A spin-5 Bose gas with collision energies 9, 5, 1, 4, 0, 5: bounds for all particle numbers

N bosons of spin f = 5 share one spatial mode, so each has 11 states. With n_F the number of pairs of total spin F = 0, 2, 4, 6, 8, 10,
H = 9 n₀ + 5 n₂ + n₄ + 4 n₆ + 5 n₁₀.
Bound the ground-state energy E_N for every N, and the energy per pair e = lim 2E_N/N².

Bounds are rounded outwards (lower ones down, upper ones up), and the certificate's constant and x_F terms down. Gaps and percentages come from the printed numbers, and pair fractions are rounded to sum to 1.

The energy per pair is linear in the fractions x_F of pairs with each F, and any condensate bounds it from above. In one Zeeman state the x_F are squared Clebsch–Gordan coefficients, and the energies are about 5 for |5⟩, 2.632 for |4⟩, 3.407 for |3⟩, 2.821 for |2⟩, 3.363 for |1⟩ and 3.816 for |0⟩. The lowest has x = (0, 0, 0, 0, 9/19, 10/19). Among all superpositions of two Zeeman states, the following have the two lowest interior minima. The state √p |4⟩ + √(1 − p) |−1⟩ has at most (50/19) p² + 3.3634 (1 − p)² + 1.4452 p(1 − p), which is at most 1.831 at p = 29/50. The state √p |4⟩ + √(1 − p) |0⟩ has at most (50/19) p² + 3.8159 (1 − p)² + 2.8306 p(1 − p), which is at most 2.223 at p = 0.664. Varying all 11 amplitudes gives e ≤ 1.825, with x ≈ (0, 0.03769, 0.23779, 0.03466, 0.43785, 0.25201).

For k = 1, …, 10, the rank-k multipole's square, N + 2 Σ R_k(F) n_F with the 6j symbol R_k(F) = 11{5 5 F; 5 5 k}, isn't negative. So G_k = Σ R_k(F) x_F ≥ −1/(N − 1), which tends to 0. Minimizing over the x_F under such conditions bounds e from below. Start from e ≥ 0 at x₈ = 1, and each time impose the violated one that gains most. Only the closest runners-up are named, and bounds come from the unrounded minima.
1. G₂ = (390 x₀ + 277 x₂ + 60 x₄ − 149 x₆ − 174 x₈ + 225 x₁₀)/390 is −29/65 there. Imposing G₂ ≥ 0 gives e ≥ 0.743, at x₄ = 29/39 and x₈ = 10/39. In its place, G₃ (which was −0.34) would give 0.534.
2. G₄ = (234 x₀ + 36 x₂ − 107 x₄ + 36 x₆ + 36 x₈ + 36 x₁₀)/234 is −0.301 there. Imposing G₄ ≥ 0 gives e ≥ 1.527, at x₂ ≈ 0.255, x₄ ≈ 0.252 and x₈ ≈ 0.493. In its place, G₁ (which was −0.44) would give 1.437 and G₇ (which was −0.26) would give 1.300.
3. G₃ = (−2730 x₀ − 1232 x₂ + 805 x₄ + 1036 x₆ − 924 x₈ + 900 x₁₀)/2730 is −0.208 there. Imposing G₃ ≥ 0 gives e ≥ 1.683, at x₂ ≈ 0.016, x₄ ≈ 0.252, x₈ ≈ 0.462 and x₁₀ ≈ 0.270. In its place, G₁ (which was −0.30) would give 1.634.
4. G₇ = (−6630 x₀ + 3366 x₂ − 2720 x₄ + 2439 x₆ + 1089 x₈ + 25 x₁₀)/6630 is −0.0184 there. Imposing G₇ ≥ 0 gives e ≥ 1.777, at x₂ ≈ 0.039, x₄ ≈ 0.252, x₆ ≈ 0.029, x₈ ≈ 0.437 and x₁₀ ≈ 0.243.
All 10 now hold. As Σ x_F = 1,
9 x₀ + 5 x₂ + x₄ + 4 x₆ + 5 x₁₀ ≥ 1.7774 + 3.181 G₂ + 0.6641 G₄ + 3.839 G₃ + 5.107 G₇ + 12.3235 x₀,
so for every N, 1.7774 N(N − 1) − 12.7911 N ≤ 2E_N ≤ 1.825 N(N − 1). This certificate is rounded.

Unrounded, the best condensate has, for k ≤ 8, G₁ ≈ 0.095, G₂ ≈ 0.00015, G₃ ≈ 0.0011, G₄ ≈ 0.0085, G₅ ≈ 0.25, G₆ ≈ 0.18, G₇ ≈ 0.0072, G₈ ≈ 0.053. With its energy rounded up to 1.825, the excess of 0.0476 over 1.7774 comes from the certificate's terms (multiplier times value in the unrounded state), led by 5.107·0.00720 for G₇ (77%), 0.6641·0.00853 for G₄ (12%) and 3.839·0.00115 for G₃ (9%).

Any q of the bosons have at least the q-particle ground energy, so that energy per pair also bounds e. It can be taken for the plain H, or after subtracting the best multiples of the G_k.
q | levels | e ≥, plain | e ≥, with G_k | gap | time
2 | 6 | 0.000 | 1.777 | 4.0% | 1 ms
3 | 18 | 0.620 | 1.777 | 4.0% | 90 ms
4 | 55 | 1.038 | 1.777 | 4.0% | 0.2 s
6 | 338 | 1.286 | 1.777 | 4.0% | 0.5 s
Gaps are shares of 100/33 − 1.825, the gain over the mean pair energy. So 1.777 ≤ e ≤ 1.825. With the energy capped at that upper bound, the linear program proves that the optimal condensate has x₀ ≤ 0.004 and a spin per boson, √(30 G₁), of 1.16 to 2.71.

At finite N, the bounds on E_N are:
N | ≥ (same certificate) | ≥ (linear program at this N) | ≤ (diagonalization) | ≤ (condensate)
5 | −14.3 | 3.2 | 12.1 | 18.3
6 | −11.8 | 6.1 | 19.4 | 27.4
8 | −1.4 | 18.3 | 41.7 | 51.1
9 | 6.4 | 27.0 | 54.8 | 65.7
12 | 40.5 | 63.1 | 105.9 | 120.5